A renormalized lower bound for the XZ chain with second-neighbour bonds

Each site n ∈ ℤ has a spin ½, with Pauli matrices Xₙ, Yₙ, Zₙ, and

H = Σₙ [−XₙXₙ₊₁ − 0.75 ZₙZₙ₊₁ + 0.5 (XₙXₙ₊₂ + ZₙZₙ₊₂)].

Bound the ground-state energy per site, e, by consistent marginals that a matrix-product tensor compresses.

Bounds are rounded outwards (lower ones down, upper ones up). Gaps come from the printed numbers.

Take the matrix-product state with A(↑) = [[8, 0], [0, 1]] and A(↓) = [[0, 6], [6, 0]]. On the entries 11, 12, 22 of a symmetric M, its transfer map M → ΣAMAᵀ is [[64, 0, 36], [0, 44, 0], [36, 0, 1]], with leading eigenvalue (65 + 9√113)/2 ≈ 80.34. Contracting with the fixed point [[0.688, 0], [0, 0.312]] (shown rounded) on both sides gives ⟨XₙXₙ₊₁⟩ = 0.6612, ⟨ZₙZₙ₊₁⟩ = 0.4543, ⟨XₙXₙ₊₂⟩ = 0.3621 and ⟨ZₙZₙ₊₂⟩ = 0.0395, so e ≤ −0.801. Bond dimension χ = 48 gives e ≤ −0.887. The best product state found has −0.693, which puts the correlation energy at about 0.194. Gaps to −0.887, in brackets below, are fractions of that.

Minimizing the energy over density matrices of a window whose left and right marginals agree gives e ≥ −1.00001 on 3 sites (58%), −1.00001 on 4 (58%), −0.917 on 5 (15%), −0.917 on 6 (15%), −0.898 on 7 (5.7%) and −0.898 on 8 (5.7%), the last in 11 s.

Beyond six sites, keep only ω = (1⊗W⊗1)ρ(1⊗W⊗1)ᵀ, of side 4χ², where W sends the inner spins to the product of their matrices: ↑↑ → [[64, 0], [0, 1]], ↑↓ → [[0, 48], [6, 0]], ↓↑ → [[0, 6], [48, 0]], ↓↓ → [[36, 0], [0, 36]], and so on. If R and L multiply in one more spin's matrix on the right and on the left, the next length's ω′ ⪰ 0 has tr_right ω′ = (1⊗R)ω(1⊗R)ᵀ and tr_left ω′ = (L⊗1)ω(L⊗1)ᵀ. The state is also averaged over the rotation by π about z and the rotation by π about x, which the six-site ρ must respect. The true state meets all these conditions whatever the tensor, so each entry below is a lower bound on e. A column ends when it stalls, closes the gap or grows costly. No bound was obtained with χ = 3 or 4.

sites | side of ρ | the tensor above
8 | 256 | −0.917 (15%), 0.08 s
12 | 4096 | −0.917 (15%), 0.1 s

With χ = 2, compression by this tensor does no better than eight full sites. A random χ = 2 tensor gives −0.917 (15%) on 12 sites. Altogether −0.898 ≤ e ≤ −0.887. The lower bound comes from the uncompressed window of seven sites, and the upper from the state with χ = 48, by separate certificates that are not printed.

uncertified mean | optimum on 12 sites, χ = 2 | a trial state of large χ
XₙXₙ₊₁ | 0.3333 | 0.4498
ZₙZₙ₊₁ | 0.3333 | 0.4010
XₙXₙ₊₂ | −0.3333 | −0.0817
ZₙZₙ₊₂ | −0.3333 | −0.1917